Raising a lower bound a few operators at a time: one Al–O π bond and one lone pair of the molecule [O]=[AlH]

The molecule AlHO (SMILES [O]=[AlH]). Bond lengths in Å: O–Al 1.56. We keep 4 electrons in 3 atom-centred combinations of RHF/6-31G* orbitals, and freeze the other 18. They are 1 = sp(O), 2 = p(O), 3 = p(Al).

Let a_p and b_p remove an up and a down electron from orbital p, and E_pq = a_p†a_q + b_p†b_q. Then H = Σ h_pq E_pq + ½ Σ (pq|rs) (E_pq E_rs − δ_qr E_ps) is defined by these rounded integrals, with h_pq = h_qp and (pq|rs) = (qp|rs) = (rs|pq). Any others are set to zero. That can drop small repulsion integrals, apart from their mean field, which we add to h. With that and the rounding, this H is only a model of the active space. Energies are in millihartree.
h11 = −2684, h22 = −2355, h33 = −921, h23 = −65
(11|11) = 853, (11|22) = 696, (11|33) = 237, (22|22) = 766, (22|33) = 267, (33|33) = 318
(12|12) = 86, (13|13) = 4, (23|23) = 6
(11|23) = −16, (22|23) = −9, (33|23) = 3
(12|13) = −9

E₀ is the lowest energy of this finite-basis H for N↑ = 2 up and N↓ = 2 down electrons. Write u_p = a_p†a_p and d_p = b_p†b_p for the occupations. ⟨H⟩ is linear in the moments, the expectation values of normal-ordered products, which make up the reduced density matrices (RDMs). As H is real, we can take the state to be real, so that a product and its adjoint have the same moment. We also average every state over exchanging up and down, so that ⟨d1⟩ = ⟨u1⟩ and so on. Minimizing ⟨H⟩ over all values of the moments that meet a chosen set of necessary conditions is a semidefinite program, and gives a lower bound (the variational 2-RDM method, or bootstrap).

The N-representability conditions that we impose are:
- Sum rules: ⟨(N↑ − 2)X⟩ = ⟨(N↓ − 2)X⟩ = 0, where X is 1, a_p†a_q or b_p†b_q.
- Products of occupations have the moments of some probability distribution over determinants. Any other moment has the box bounds ±0.5.
- The square O†O has ⟨O†O⟩ ≥ 0 for every real combination O of the operators in a chosen basis, so that their moment matrix ⟨A†B⟩ is positive semidefinite. It has a block for each way of changing N↑ and N↓, up to exchanging them: a†a (with b†b and 1), a†b, aa, ba, a†a†, a†b†, a and a†. Complete blocks give the P (pair), Q (hole pair) and G (particle–hole) conditions. With only two holes, Q alone would already be exact.

This H is small enough to diagonalize, so we do that first. To make a trial state, we take the main kets of the exact lowest state, and optimize and round their amplitudes. This trial state, which we don't normalize, gives an upper bound. In its kets, pq creates the singlet pair a_p†b_q† + a_q†b_p†, and pp creates a_p†b_p†.
ψ = 200|11 22⟩ + 103|11 23⟩ + 20|11 33⟩ − 3|22 33⟩
Its energy is U ≈ −5946.493, and its correlation energy, counted from the determinant of its most occupied natural orbitals, is 9.8. The orbitals hold 2.00, 1.64 and 0.36 electrons. By the gap we mean U minus the lower bound, and by a gain or loss a rise or fall of the lower bound. We also solve with complete blocks beforehand, and use that bound and E₀ to judge our progress and decide when to stop.

We start with an empty basis. The bound is then −6269.

At each step we look for single operators or small groups that would rule out the current minimizer, and shortlist them, mainly by cheap estimates that use ψ. We try each candidate by solving again, and keep the one that raises the bound most per operator. Those that we show or work through are picked afterwards: the winner, and a sample that favours large gains and violations. Choices are made before rounding, and ties or very near ties are broken arbitrarily. Gains, losses and computed bounds follow from the rounded gaps, so a very small gain or loss shows as zero. Moments, matrix entries, weights and other diagnostics are each rounded from unrounded values, so they can disagree in the last digits, or show as zero when small. Numbers are computed in floating point unless they are called proved. Proved bounds are rounded outwards, and the windows between them come from the printed numbers, as do percentages. By the minimizer we mean the optimal moments, taken near their analytic centre if they aren't unique.

The dual solution is a certificate: it writes ⟨H⟩ as the bound plus nonnegative terms, such as weighted squares. A term's slack is its value in ψ, so the slacks add up to the gap and show where the bound, or ψ, falls short. In a tight certificate, an operator's square can therefore have a large weight only if the operator nearly annihilates ψ. A certificate's split into squares isn't unique, so squares that we quote in different places can come from different splits. In tables, O combines the new operators, and perhaps some already in the basis, so that its square has a negative average at the minimizer.

Step 1. The gap is 323. We try 22 candidates, and show 8.
Terms with most slack, taking at most one from each block: 172(0.5 + ⟨a1†b2†b1a2⟩) has 86; 172(0.5 + ⟨a1†b1†b2a2⟩) has 86; 198⟨u1u2d1d3⟩ has 34.
The off-diagonal moments that lower the minimizer's energy most, relative to ψ, are ⟨a1†b2†b1a2⟩ = −0.5 (0.00 in ψ; coefficient 172 in ⟨H⟩, counting every term with this moment), ⟨a1†b1†b2a2⟩ = −0.5 (0.00 in ψ; coefficient 172 in ⟨H⟩) and ⟨a2†a3⟩ = 0.5 (0.37 in ψ; coefficient −260 in ⟨H⟩).
add | O | ⟨O†O⟩ | in ψ | gain
a1†a2, b1†b2 | a1†a2 + b1†b2 | −1.0 | <0.01 | 86
a1†a2, b1†b3 | a1†a2 − b1†b3 | −1.0 | <0.01 | 18
a1†a2, b2†b1 | a1†a2 + b2†b1 | −1.0 | 0.18 | 86
a1†b1, a2†b2 | a1†b1 − a2†b2 | −1.0 | 0.17 | 86
a1†b2, a2†b1 | a1†b2 − a2†b1 | −1.0 | 0.18 | 86
a2a1, a3a1 | a3a1 − 0.4 a2a1 | −0.24 | 0.016 | 66
a1†b1†, a2†b3†, a3†b2† | a1†b1† − a2†b3† − a3†b2† | −3.0 | 0.67 | 24
a1†b2†, a2†b1† | a1†b2† + a2†b1† | −1.0 | 0 | 86
We keep a1†a2 and b1†b2. Since a1†a2 puts an electron into the nearly full sp(O), it nearly annihilates ψ, and its square averages to only 0.0001 there. The new certificate has a1†a2 in the square of a1†a2 + 0.38 b1†b2, with weight 226, and its cross terms with a1†a2 supply all of the coefficient 172 of ⟨a1†b2†b1a2⟩ in ⟨H⟩.

Step 2. The gap is 236.5. We try 22 candidates, and show 6.
Terms with most slack: 172(0.5 + ⟨a1†b1†b2a2⟩) has 86; 198⟨u1u2d1d3⟩ has 34; 36(0.5 − ⟨a1†b2†b1a3⟩) has 18.
Off the diagonal, the energy is lowered most by ⟨a1†b1†b2a2⟩ = −0.5 (0.00 in ψ; coefficient 172 in ⟨H⟩), ⟨a2†a3⟩ = 0.5 (0.37 in ψ; coefficient −260 in ⟨H⟩), ⟨a1†b2†b1a3⟩ = 0.5 (0.00 in ψ; coefficient −36 in ⟨H⟩) and ⟨a1†b1†b3a2⟩ = 0.5 (0.01 in ψ; coefficient −36 in ⟨H⟩).
The minimizer has ⟨a1†b1†b2a2⟩ = −0.5 (0.00 in ψ; coefficient 172 in ⟨H⟩), ⟨u1u2⟩ = 1 (0.82 in ψ), ⟨u1⟩ = 1 and ⟨u2⟩ = 1. For O = a2†a1 + b1†b2,
⟨O†O⟩ = [⟨u1⟩ − ⟨u1u2⟩] + [⟨u2⟩ − ⟨u1u2⟩] + 2⟨a1†b1†b2a2⟩ = 0.00 + 0.00 − 1.00 = −1.00, against 0.18 in ψ.
Adding a2†a1 would constrain ⟨a1†b1†b2a2⟩, whose box-bound term has slack 86. It gains 86.0.
Other candidates:
add | O | ⟨O†O⟩ | in ψ | gain
a1†a3 | a1†a3 − b1†b2 | −1.0 | <0.01 | 18.0
b2†b1 | a1†a2 + b2†b1 | −1.0 | 0.18 | 86.0
a1†b2, a2†b1 | a1†b2 − a2†b1 | −1.0 | 0.18 | 86.0
a1†b1†, a2†b2† | a1†b1† + a2†b2† | −1.0 | <0.01 | 86.0
a1†b3†, a2†b1† | a1†b3† − a2†b1† | −1.0 | 0 | 18.0
We keep a2†a1, which moves an electron from sp(O) to p(O).

Step 3. The gap is 150.5. We try 22 candidates.
Off the diagonal, the energy is lowered most by ⟨a2†a3⟩ = 0.5 (0.37 in ψ; coefficient −260 in ⟨H⟩), ⟨a1†b2†b1a3⟩ = 0.5 (0.00 in ψ; coefficient −36 in ⟨H⟩), ⟨a1†b1†b3a2⟩ = 0.5 (0.01 in ψ; coefficient −36 in ⟨H⟩) and ⟨d1a2†a3⟩ = 0.5 (0.37 in ψ; coefficient −64 in ⟨H⟩).
As a check, we then solve for each operator not yet in block a†a, with these gains: the constant → 0.0; u1 → 0.0; a1†a3 → 18.0; u2 → 0.0; a2†a3 → 0.0; a3†a1 → 80.2; a3†a2 → 0.0; u3 → 0.0; d1 → 0.0; b1†b3 → 36.0; b2†b1 → 0.0; d2 → 0.0; b2†b3 → 0.0; b3†b1 → 34.4; b3†b2 → 0.0; d3 → 0.0.
The best of these is also the best of our candidates. We keep a3†a1, which moves an electron from sp(O) to p(Al). The operator a3†a1 + 2.2 a2†a1 puts an electron into the bonding combination of p(Al) and p(O), φ3 + 2.2φ2 (where φ_p is orbital p), which already holds 0.99 up electrons. So its square averages to only 0.068 in ψ, against 0.82 for a3†a1 alone. The new certificate has a3†a1 in the square of a2†a1 + 0.53 a3†a1 − 0.14 b1†b2 + …, with weight 250, and its cross terms with a3†a1 supply all of the coefficient −36 of ⟨a1†b1†b3a2⟩ in ⟨H⟩.

Step 4. The gap is 70.3. We try 22 candidates, and show 7.
Terms with most slack: 36(0.5 − ⟨a1†b2†b1a3⟩) has 18; 76(0.5 − ⟨d1a2†a3⟩) has 10.
Off the diagonal, the energy is lowered most by ⟨a1†b2†b1a3⟩ = 0.5 (0.00 in ψ; coefficient −36 in ⟨H⟩), ⟨a2†a3⟩ = 0.41 (0.37 in ψ; coefficient −260 in ⟨H⟩), ⟨d1a2†a3⟩ = 0.5 (0.37 in ψ; coefficient −64 in ⟨H⟩) and ⟨a2†b3†b2a3⟩ = −0.5 (0.17 in ψ; coefficient 12 in ⟨H⟩).
The minimizer has ⟨a1†b2†b1a3⟩ = 0.5 (0.00 in ψ; coefficient −36 in ⟨H⟩), ⟨u1⟩ = 1.00, ⟨u3⟩ = 0.22, ⟨u1d1⟩ = 0.99 and ⟨u2d3⟩ = 0.22. For O = a1†b1 + a2†b3,
⟨O†O⟩ = [⟨u1⟩ − ⟨u1d1⟩] + [⟨u3⟩ − ⟨u2d3⟩] − 2⟨a1†b2†b1a3⟩ = 0.01 + 0.00 − 1.00 = −0.99, against 0.01 in ψ.
Adding a1†b1 and a2†b3 would constrain ⟨a1†b2†b1a3⟩, whose box-bound term has slack 18. They gain 18.0.
Other candidates:
add | O | ⟨O†O⟩ | in ψ | gain
a1†a3 | a1†a3 − b1†b2 | −1.0 | <0.01 | 18.0
b1†b3 | a1†a2 − b1†b3 | −1.0 | <0.01 | 24.6
a1†b1, a2†b3, a3†b3 | a1†b1 + 0.8 a2†b3 − 0.7 a3†b3 | −1.6 | 0.13 | 28.6
b3a1, b1a2, b1a3 | b3a1 + b1a3 − 0.7 b1a2 | −1.6 | 0.24 | 13.7
b2a2, b3a2 | b3a2 − 0.7 b2a2 | −0.20 | 0.022 | 7.0
a1†b3†, a2†b1† | a1†b3† − a2†b1† | −1.0 | 0 | 18.0
We keep b1†b3, which moves an electron from p(Al) to sp(O). Since b1†b3 puts an electron into the nearly full sp(O), it nearly annihilates ψ, and its square averages to only 0.0001 there. The new certificate has b1†b3 in the square of b1†b3 − 0.55 b1†b2 − 0.09 a2†a1 − 0.04 a1†a2 + …, with weight 499, and its cross terms with b1†b3 supply all of the coefficient −36 of ⟨a1†b2†b1a3⟩ in ⟨H⟩.

Step 5. The gap is 45.7. We try 22 candidates, and show 9.
Terms with most slack: 76(0.5 − ⟨d1a2†a3⟩) has 10; 12(0.5 + ⟨a2†b3†b2a3⟩) has 8.
(a) The minimizer has ⟨a2†b2†b3a3⟩ = −0.5 (0.06 in ψ; coefficient 12 in ⟨H⟩), ⟨d3a2†a3⟩ = −0.19 (0.03 in ψ; coefficient 12 in ⟨H⟩), ⟨u2⟩ = 0.79, ⟨u3⟩ = 0.21, ⟨u2d2⟩ = 0.59, ⟨u2d3⟩ = 0.21, ⟨u3d3⟩ = 0, ⟨a2†a3⟩ = 0.40 and ⟨d2a2†a3⟩ = 0.5. For O = a2†b2† + a3†b3† + 0.8 a2†b3†,
⟨O†O⟩ = [1 − 2⟨u2⟩ + ⟨u2d2⟩] + [1 − 2⟨u3⟩ + ⟨u3d3⟩] + 0.64[1 − ⟨u2⟩ − ⟨u3⟩ + ⟨u2d3⟩] + 2⟨a2†b2†b3a3⟩ + 1.6[⟨d2a2†a3⟩ − ⟨a2†a3⟩] + 1.6[⟨d3a2†a3⟩ − ⟨a2†a3⟩] = 0.01 + 0.58 + 0.13 − 1.00 + 0.16 − 0.94 = −1.06, against 0.31 in ψ.
Adding a2†b2†, a2†b3† and a3†b3† would constrain ⟨d2a2†a3⟩ and ⟨a2†b2†b3a3⟩, whose box-bound terms have slack 8.0 + 6.8 = 14.8. They gain 21.3.
(b) The minimizer has ⟨a1†b3†b1a3⟩ = −0.5 (0.00 in ψ; coefficient 8 in ⟨H⟩) and ⟨u1u3⟩ = 0.21. For O = a1†a3 + b1†b3,
⟨O†O⟩ = 2[⟨u3⟩ − ⟨u1u3⟩] + 2⟨a1†b3†b1a3⟩ = 0.00 − 1.00 = −1.00, against less than 0.01 in ψ.
Adding a1†a3 would constrain ⟨a1†b3†b1a3⟩, whose box-bound term has slack 4.0. It gains 4.0.
Gains from other candidates: b3†b1 → 3.9; a1†b1, a2†b2 and a3†b3 → 7.4; a2†b2, a3†b2 and a3†b3 → 19.2; b2a1 and b3a1 → 5.8; b2a2, b3a2 and b2a3 → 15.7; b2a2 and b2a3 → 7.2; a2†b3†, a3†b2† and a3†b3† → 20.0.
We keep a2†b2†, a2†b3† and a3†b3†. The operator a3†b3† + 2.2 a2†b3† puts an electron into the bonding combination of p(Al) and p(O), φ3 + 2.2φ2, which already holds 0.99 up electrons. So its square averages to only 0.011 in ψ, against 0.65 for a3†b3† alone. The new certificate has a3†b3† in the square of a2†b3† + 0.69 a3†b3† + 0.16 a2†b2†, with weight 55, and its cross terms with a3†b3† supply −76 of the coefficient −260 of ⟨a2†a3⟩ in ⟨H⟩.

Step 6. The gap is 24.42. We try 22 candidates, and show 9.
Terms with most slack: 12(0.5 + ⟨a2†b3†b2a3⟩) has 8; the square of a2†a1 + 0.57 a3†a1 + 0.17 a1†a2 + 0.13 b1†b2 + … with weight 270 has 7; the square of a2†b2† + 0.19 a2†b3† + 0.13 a3†b3† with weight 447 has 5.
Off the diagonal, the energy is lowered most by ⟨a2†a3⟩ = 0.43 (0.37 in ψ; coefficient −260 in ⟨H⟩), ⟨a2†b3†b2a3⟩ = −0.5 (0.17 in ψ; coefficient 12 in ⟨H⟩) and ⟨a1†b3†b1a3⟩ = −0.5 (0.00 in ψ; coefficient 8 in ⟨H⟩).
The minimizer has ⟨d3a2†a3⟩ = 0.076 (0.03 in ψ; coefficient 12 in ⟨H⟩), ⟨u2d3⟩ = 0.24 and ⟨u3d3⟩ = 0.000. For O = b3a3 − 0.3 b3a2,
⟨O†O⟩ = ⟨u3d3⟩ + 0.09⟨u2d3⟩ − 0.6⟨d3a2†a3⟩ = 0.000 + 0.022 − 0.046 = −0.024, against 0.0021 in ψ.
Adding b3a2 and b3a3 gains 10.32.
Other candidates:
add | O | ⟨O†O⟩ | in ψ | gain
a1†a3 | a1†a3 + b1†b3 | −1.0 | <0.01 | 4.02
a2†a3, b2†b3 | a2†a3 + b2†b3 | −0.52 | 0.70 | 3.04
a1†b1, a2†b2, a3†b3 | a3†b3 − 0.9 a1†b1 − 0.6 a2†b2 | −1.2 | 0.44 | 7.01
a1†b1, a3†b3 | a1†b1 − 0.8 a3†b3 | −0.64 | 0.11 | 3.83
b2a2, b3a2, b2a3 | b3a2 + b2a3 − 0.8 b2a2 | −1.5 | 0.03 | 18.42
b3a2, b2a3 | b3a2 + b2a3 | −0.51 | 0.69 | 3.02
b3a2, b2a3, b3a3 | b3a2 + b2a3 − 0.5 b3a3 | −0.66 | 0.62 | 18.52
a3†b2† | a2†b3† + a3†b2† + 0.7 a3†b3† | −1.3 | 0.07 | 8.85
We keep a3†b2†, which puts a pair into p(O) and p(Al). The operator a3†b2† + 0.5 a3†b3† puts an electron into the bonding combination of p(O) and p(Al), φ2 + 0.5φ3, which already holds 0.99 down electrons. So its square averages to only 0.0001 in ψ, against 0.17 for a3†b2† alone. The new certificate has a3†b2† in the square of a3†b2† + 0.84 a3†b3† + 0.31 a2†b2† + 0.27 a2†b3†, with weight 23, and its cross terms with a3†b2† supply all of the coefficient 12 of ⟨a2†b3†b2a3⟩ in ⟨H⟩.

Step 7. The gap is 15.57. We try 22 candidates, and show 11.
Slack in each block or other part of the certificate, leaving out any that rounds to zero: box bounds 4.0, determinants 0.1, a†a 7.1, a†b† 4.4.
(a) The minimizer has ⟨a2†a3⟩ = 0.42 (0.37 in ψ; coefficient −260 in ⟨H⟩) and ⟨u3⟩ = 0.24 (0.18 in ψ). For A = a1†b2† and B = a1†b3†,
⟨A†A⟩ = 1 − ⟨u1⟩ − ⟨u2⟩ + ⟨u1d2⟩ = 0
⟨A†B⟩ = −⟨a2†a3⟩ + ⟨d1a2†a3⟩ = −0.069, ⟨B†B⟩ = 1 − ⟨u1⟩ − ⟨u3⟩ + ⟨u1d3⟩ = 0.00
So O = A + B has ⟨O†O⟩ = −0.14, against 0 in ψ.
Adding a1†b2† and a1†b3† gains 10.61, though neither helps alone.
(b) The minimizer has ⟨a1†b3†b1a3⟩ = −0.5 (0.00 in ψ; coefficient 8 in ⟨H⟩), ⟨u1⟩ = 1.00, ⟨u3⟩ = 0.24 and ⟨u1d3⟩ = 0.24. For O = a1†b3† + a3†b1†,
⟨O†O⟩ = 2[1 − ⟨u1⟩ − ⟨u3⟩ + ⟨u1d3⟩] + 2⟨a1†b3†b1a3⟩ = 0.00 − 1.00 = −1.00, against 0 in ψ.
Adding a1†b3† and a3†b1† gains 3.99, though neither helps alone.
(c) For O = b3a1 + b1a3,
⟨O†O⟩ = 2⟨u1d3⟩ + 2⟨a1†b3†b1a3⟩ = 0.48 − 1.00 = −0.52, against 0.36 in ψ.
Adding b3a1 and b1a3 gains 2.10.
Gains from other candidates: a1†a3 → 4.03; b3†b1 → 3.89; a1†b1 and a3†b3 → 3.84; a1†b2 and a1†b3 → 10.59; a2†b2 and a3†b2 → 10.53; a2†b3 and a3†b3 → 10.60; b3a2 and b3a3 → 9.63; a2†b1† and a3†b1† → 10.61.
We keep a1†b2† and a1†b3†. The new certificate has a1†b2† in the square of a1†b2† + 0.12 a1†b3†, with weight 1221.

Step 8. The gap is 4.96. We try 14 candidates, and show 7.
Slack by part: box bounds 4.0, determinants 0.1, a†a 0.9.
Terms with most slack: 8.0(0.5 + ⟨a1†b3†b1a3⟩) has 4.0.
(a) The minimizer has ⟨a1†b3†b1a3⟩ = −0.5 (0.00 in ψ; coefficient 8 in ⟨H⟩), ⟨u1⟩ = 1.00, ⟨u3⟩ = 0.18 and ⟨u1d3⟩ = 0.18. For O = a1†b3† + a3†b1†,
⟨O†O⟩ = 2[1 − ⟨u1⟩ − ⟨u3⟩ + ⟨u1d3⟩] + 2⟨a1†b3†b1a3⟩ = 0.00 − 1.00 = −1.00, against 0 in ψ.
Adding a3†b1† would constrain ⟨a1†b3†b1a3⟩, whose box-bound term has slack 4.0. It gains 4.01.
(b) The minimizer has ⟨u1d1⟩ = 1.00 and ⟨u3d3⟩ = 0.01. For O = a1†b1 − 0.8 a3†b3,
⟨O†O⟩ = [⟨u1⟩ − ⟨u1d1⟩] + 0.64[⟨u3⟩ − ⟨u3d3⟩] + 1.6⟨a1†b3†b1a3⟩ = 0.00 + 0.11 − 0.80 = −0.69, against 0.11 in ψ.
Adding a1†b1 and a3†b3 would constrain ⟨a1†b3†b1a3⟩, whose box-bound term has slack 4.0. They gain 3.88.
Gains from other candidates: a1†a3 → 4.01; a1†b1, a3†b2 and a3†b3 → 3.99; b2a1, b3a1 and b1a3 → 3.54; b3a1, b1a2 and b1a3 → 3.54; b3a1 and b1a3 → 2.53.
We keep a3†b1†, which puts a pair into sp(O) and p(Al).

Step 9. The gap is 0.947. We try 14 candidates.
Terms with most slack: the square of b1†b2 − 0.71 b1†b3 + 0.19 a1†a2 + 0.18 a2†a1 + … with weight 463 has 0.64.
As a check, we then solve for each operator not yet in block a†a, with these gains: the constant → 0.000; u1 → 0.000; a1†a3 → 0.001; u2 → 0.000; a2†a3 → 0.000; a3†a2 → 0.000; u3 → 0.000; d1 → 0.000; b2†b1 → 0.009; d2 → 0.000; b2†b3 → 0.000; b3†b1 → 0.003; b3†b2 → 0.000; d3 → 0.000.
And for each not yet in block a†b†: a1†b1† → 0.942; a2†b1† → 0.013.
The best of these is also the best of our candidates. We keep a1†b1†, which puts a pair into sp(O).

With 13 operators added, the bound is −5946.498 and the gap is 0.005. We stop here, because little is left to gain in this way.

If a square averages to −v at the minimizer, forcing it up to zero should raise the bound by about kv²/2, where k is its stiffness. A new operator often gains more than that, since it allows other squares too. One extra solve gives the stiffness of every square: 1/k = gᵀ(∇²Φ)⁻¹g, where g is the gradient of that average with respect to the independent moments, and Φ = −μ Σ log det is the interior-point solver's barrier, summed over the blocks and scalar inequalities, at the central path's point with μ = gap/200. These estimates can be a poor guide, so we leave them out at steps where box bounds account for much of the gap, and out of a step's table, or its set of worked examples, if that has an estimate far above the gap.

To judge what completing one block would gain, we can add up kv²/2 over the negative eigenvectors that it would have at the last minimizer:
block | lowest eigenvalue | Σ kv²/2 | gain
a†a | −0.000011 | 0.001 | 0.001
a†b | −0.000011 | 0.001 | 0.001
aa | 0.0001 | 0 | 0.000
ba | 0 | 0 | 0.000
a†a† | 0 | 0 | 0.000
a†b† | −0.000013 | 0.001 | 0.001
Completing every block, which gives all of P, Q and G, would leave a gap of 0.004. Adding the T1 and T2 conditions as well, ⟨O†O + OO†⟩ ≥ 0 for every cubic O, would leave 0.004.

For a proof in whole numbers, we take the conditions that we chose, and leave out operators or split blocks wherever that loses little. We then search for whole numbers near their sum-of-squares certificate for 40⟨H⟩, by lattice reduction and simulated annealing. Each Gram matrix Z below is given by its lower triangle. It is positive semidefinite, since in Gaussian elimination every pivot is positive, and so Σ Z_AB ⟨A†B⟩ ≥ 0.

b1†b2: 14754
a1†a2: 3440 1185
a2†a1: −1432 −344 146
a3†a1: −728 −168 73 37
Pivots: 14754, 383, 6.7, 0.23

a1†b1†: 45009
a2†b2†: 4872 33753
a2†b3†: 0 3344 7850
a3†b2†: 8 3383 240 7847
a3†b3†: 160 240 3853 3834 3944
Pivots: 45009, 33226, 7513, 7501, 0.17

a1†b2†: 37535
a1†b3†: 6167 7808
a3†b1†: −720 160 6847
Pivots: 37535, 6795, 6822

Sum rules: (N↑ − 2)(−974 a2†a3 − 14894 b2†b3)
Subtract the averages of all these from 40⟨H⟩. For example, these coefficients of 40⟨H⟩ split as follows:
⟨a2†a3⟩: −10400 = −41162 (a†b†) + 30762 (sum rules)
⟨u1a2†a3⟩: −1120 = −146 (a†a) − 974 (sum rules)
⟨d1a2†a3⟩: −2560 = 12334 (a†b†) − 14894 (sum rules)
⟨d2a2†a3⟩: −1440 = 13454 (a†b†) − 14894 (sum rules)
⟨a2†b3†b2a3⟩: 480 = 480 (a†b†)
⟨a2†b2†b3a3⟩: 480 = 480 (a†b†)
The part of the remainder that has only occupations is −150593 − 72695⟨u1⟩ − 83601⟨u2⟩ − 35440⟨u3⟩ + 64885⟨u1u2⟩ + 18677⟨u1u3⟩ − 10889⟨u1d1⟩ + 18145⟨u1d2⟩ + 4305⟨u1d3⟩ + 20880⟨u2u3⟩ − 3113⟨u2d2⟩ + 5663⟨u2d3⟩ + 8776⟨u3d3⟩.
Its values on determinants, each averaged with its image under the exchange of up and down, are −237861 on u1u2d1d2, −237860 on u1u2d1d3, −237859 on u1u3d1d3, −237428 on u2u3d2d3, −234435.5 on u1u2d2d3 and −221570 on u1u3d2d3.
Every other moment cancels.
So E₀ ≥ −237861/40. The computed bound was −5946.498, so this shorter proof gives up 0.027.

With the trial state, we have proved −5946.525 ≤ E₀ ≤ −5946.492, a window of 0.033, or 0.34% of ψ's correlation energy. Our earlier diagonalization gave E₀ ≈ −5946.496, so the lower bound is off by 0.029 and the upper by 0.004.